Confining the equilibrium size of ¹A₁′ in two electrons on six charges 1/4 (triangular prism)

Two electrons move in the continuum around fixed point charges: a right triangular prism with every edge R has X(1), X(2) and X(3) at its base, and X(4), X(5) and X(6) above them in that order. In atomic units Ĥ = h₁ + h₂ + 1/r₁₂ + C/R, with h = −∇²/2 − (1/4)/r_X(1) − (1/4)/r_X(2) − (1/4)/r_X(3) − (1/4)/r_X(4) − (1/4)/r_X(5) − (1/4)/r_X(6). Here C/R is the centres' exact repulsion, so C is 9·(1/16)/1 + 6·(1/16)/1.414 ≈ 0.828. The point group is D3h, with X(1) at (0.58, 0, −0.50)R and the others placed by symmetry. E(R) is the lowest level in ¹A₁′ (totally symmetric). Where is its minimum, with the shape held fixed?

Bounds are rounded outwards (lower ones down, upper ones up), C is rounded down in the bound for small R, and each chord's constant term comes from its rounded slope. Gaps and the percentage come from the printed numbers, and the gaps are rounded up.

At each size, h is replaced by certified lower bounds on its levels, and 1/r₁₂ by the smaller (Q r₁₂ Q)⁻¹ on a set Q of orbital pairs. That is Bazley's lower bound on E, and it also gives a ρ below the next level. A normalized ψ of K correlated Gaussians gives the upper bound λ, with residual r = (Ĥ − λ)ψ. For a shift c that makes Ĥ + c positive, (Ĥ − E)(Ĥ − ρ)/(Ĥ + c) ≥ 0. This weighted form of Temple's inequality puts E within the gap μ(ρ + c)/(ρ − λ) of λ, for a certified μ ≥ ⟨r|(Ĥ + c)⁻¹|r⟩, rounded up far enough to cover the rounding of λ. An uncertified scan with a small basis locates the well and guides the choice of sizes. At R = 2.1, where ρ = −0.178 and c = 1.046:

K | λ | weighted gap
8 | −0.29360 | 0.000550·0.868/0.11560 ≤ 0.00413
16 | −0.293774 | 7.03×10⁻⁵·0.868/0.115774 ≤ 0.000528
32 | −0.2937961 | 7.99×10⁻⁶·0.868/0.1157961 ≤ 0.0000599
64 | −0.29379877 | 7.71×10⁻⁷·0.868/0.11579877 ≤ 0.00000578

The well's lowest upper bound is U = −0.29379877, at R = 2.1. Other sizes, each with its own c, can do with fewer Gaussians where they lie well above that:

R | Bazley | ρ | K | λ | weighted gap | best lower bound L | seconds
1.1 | −0.2098 | −0.027 | 8 | −0.19758 | 0.000959·1.511/0.17058 ≤ 0.00850 | −0.20608 | 26
1.8 | −0.2973 | −0.162 | 32 | −0.2897161 | 7.53×10⁻⁶·1.109/0.1277161 ≤ 0.0000654 | −0.2897815 | 34
2.03 | −0.2998 | −0.175 | 64 | −0.29361384 | 7.40×10⁻⁷·0.878/0.11861384 ≤ 0.00000548 | −0.29361932 | 69
2.083 | −0.2997 | −0.177 | 64 | −0.29378791 | 8.76×10⁻⁷·0.866/0.11678791 ≤ 0.00000650 | −0.29379441 | 64
2.1 | −0.2996 | −0.178 | 64 | −0.29379877 | 7.71×10⁻⁷·0.868/0.11579877 ≤ 0.00000578 | −0.29380455 | 74
2.117 | −0.2995 | −0.179 | 64 | −0.29378915 | 8.08×10⁻⁷·0.851/0.11478915 ≤ 0.00000600 | −0.29379515 | 49
2.17 | −0.2991 | −0.181 | 64 | −0.29363640 | 7.62×10⁻⁷·0.838/0.11263640 ≤ 0.00000567 | −0.29364207 | 58
2.45 | −0.2947 | −0.188 | 32 | −0.2904375 | 7.79×10⁻⁶·0.775/0.1024375 ≤ 0.0000590 | −0.2904965 | 31
4.5 | −0.2390 | −0.184 | 8 | −0.23754 | 0.000422·0.473/0.05354 ≤ 0.00373 | −0.2390 | 19
9.5 | −0.1566 | −0.141 | 8 | −0.15618 | 0.000485·0.262/0.01518 ≤ 0.00838 | −0.1566 | 17
20 | −0.1010 | −0.101 | 8 | −0.10050 | no bound | −0.1010 | 50

Scaling lengths by R turns R²Ĥ into a kinetic energy plus R times a fixed potential, so R²E is concave and lies above its chords. Between sizes a and b, R²(E − U) is therefore at least its own chord less |U|(R − a)(b − R). Give each size with L > U the reach w = R√((L − U)/|U|), rounded down. By Cauchy–Schwarz, E stays above U between two sizes whose reaches add up to more than the step between them:

R | L − U | w | w + next w, against the step
1.1 | 0.08771877 | 0.601 | 0.811 > 0.7
1.8 | 0.00401727 | 0.21 | 0.2601 > 0.23
2.03 | 0.00017945 | 0.0501 | 0.05812 > 0.053
2.083 | 0.00000436 | 0.00802 | —
2.1 | −0.00000578 | no reach | —
2.117 | 0.00000362 | 0.00743 | 0.05753 > 0.053
2.17 | 0.00015670 | 0.0501 | 0.3091 > 0.28
2.45 | 0.00330227 | 0.259 | 2.199 > 2.05
4.5 | 0.05479877 | 1.94 | 8.43 > 5
9.5 | 0.13719877 | 6.49 | 22.69 > 10.5
20 | 0.19279877 | 16.2 | —

For small R, uniting the centres and dropping the electrons' repulsion (1s², charge 3/2) gives E ≥ −2.25 + 0.8276/R, which is at least −0.19 up to R = 0.4. Its reach there is 0.237, and 0.838 > 0.7 joins it to R = 1.1. For large R, the lowest level of h is above −0.0935 at R = 20 and never falls on stretching (Lieb and Simon), so from there on E ≥ −0.1870 > U. Over all R, then, E is lowest between R = 2.083 and 2.117 (±0.81%). The chords there, rounded down to R²E ≥ 1.29062410 − 1.23157246R and 1.30096286 − 1.23649568R, keep E above −0.2938057 and −0.2938058, so that minimum is in [−0.2938058, −0.29379877]. Bazley's bounds alone first exceed U at R = 1.1 and 4.5, going outwards.